Bound states of a waveguide link with two leads

· · · A · · ·
↑ · B C D · ·
E F G · H I J
K · L M N O ·
· · · · · ↓ ·

The lettered columns are 1, 1, 2, 1, 2, 2 and 1 wide, and the rows, from the top, 2, 2, 1 and 1 high. Each arrow continues its row or column to infinity. With hard walls, bound the eigenvalues λₙ of −∇² below the continuum.

Bounds are rounded outwards (lower ones down, upper ones up). Gaps and binding energies come from the printed numbers.

The leads are 1 and 2 wide, so the continuum's edge is π²/4 = 2.467401. Hersch's method gives each shared border its own number p, and adds p∫ψ² over that border to the energy on one side and −p∫ψ² on the other, which changes nothing in total. Each piece then separates into intervals with these Robin coefficients at their ends (∞ at walls), and λ₁ is at least the lowest piece's level. The table gives each interval's two coefficients and its ground state, with rounded constants and coordinates measured within the piece, and adds up the exact levels, each rounded down.

piece | x ends: ground state | y ends: ground state | level ≥
A | (∞, ∞): sin(πx) | (−2.8, ∞): sinh(2.80(2−y)) | 9.869 − 7.840 = 2.029
B | (∞, −0.1): sin(0.716x) | (0.6, ∞): sin(1.05(2−y)) | 0.512 + 1.093 = 1.605
C | (0.1, −0.3): cosh(0.496x + 0.20) | (∞, 2.8): sin(1.35y) | −0.247 + 1.813 = 1.566
D | (0.3, ∞): sin(0.940(2−x)) | (0.1, ∞): sin(0.844(2−y)) | 0.883 + 0.712 = 1.595
E | (∞, −1.6): sinh(1.43x) | (2.9, 2.88): cos(1.95y − 0.98) | −2.031 + 3.814 = 1.783
F | (1.6, −2.8): cosh(2.81x + 0.65) | (∞, ∞): sin(πy) | −7.872 + 9.869 = 1.997
G | (2.8, ∞): sin(1.35(2−x)) | (1, −0.6): sinh(0.420y + 0.45) | 1.813 − 0.177 = 1.636
H | (∞, 0.9): sin(1.12x) | (0.5, −0.1): cos(0.555y − 0.73) | 1.261 + 0.308 = 1.569
I | (−0.9, 2.9): sinh(0.871(2−x) + 0.31) | (0, ∞): cos(πy/2) | −0.759 + 2.467 = 1.708
J | (−2.9, ∞): sinh(2.88(1−x)) | (∞, ∞): sin(πy) | −8.306 + 9.869 = 1.563
K | (∞, ∞): sin(πx) | (∞, −2.9): sinh(2.88y) | 9.869 − 8.306 = 1.563
L | (∞, 2.4): sin(1.32x) | (∞, −1): y | 1.740
M | (−2.4, −2.7): cosh(2.89x − 1.2) | (∞, ∞): sin(πy) | −8.340 + 9.869 = 1.529
N | (2.7, −0.2): sin(0.504x + 0.18) | (∞, −0.5): sin(1.17y) | 0.254 + 1.358 = 1.612
O | (0.2, ∞): sin(0.895(2−x)) | (0.94, 0): cos(0.841(1−y)) | 0.801 + 0.707 = 1.508

The lead at E, with p = −2.88, has π² − 2.88² ≥ 1.575 and the lead at O, with p = −0.94, has π²/4 − 0.94² ≥ 1.583. So λ₁ ≥ 1.508.

Cutting off a lead 1.5 widths down with a Robin wall of coefficient κ leaves a tail that costs at least its threshold minus κ². So λₙ is at least the smaller of that and the cut region's n-th level, which finite elements bound by Lehmann–Goerisch. The same functions, with tails that decay at the rate κ, give upper bounds. Binding is the edge minus the upper bound.

n | widest lead's κ | lower | upper | binding/edge | gap/binding
1 | 0.7049 | 1.97019 | 1.97032 | 20.1% | 0.026%
2 | 0.4689 | 2.24736 | 2.24746 | 8.91% | 0.045%

Neumann cuts at the arrows' tails (Robin ones in narrower leads) leave level 3 at or above 2.640, so exactly two levels lie below the edge. The maps give the trial probabilities in percent (uncertified), with the sign of ψ, or ± where both signs matter.

n = 1, with 4% in the leads:
 ·  ·  · <1  ·  ·  ·
 ·  · 10 11 27  ·  ·
<1 <1  2  · 21  6 <1
<1  · <1 <1  8 11  ·

n = 2, with 10% in the leads:
  ·   ·   ·  <1   ·   ·   ·
  ·   · +32 +12  +3   ·   ·
 <1  <1 +10   ·  −5  −7  <1
 <1   ·  +2  <1  −4 −15   ·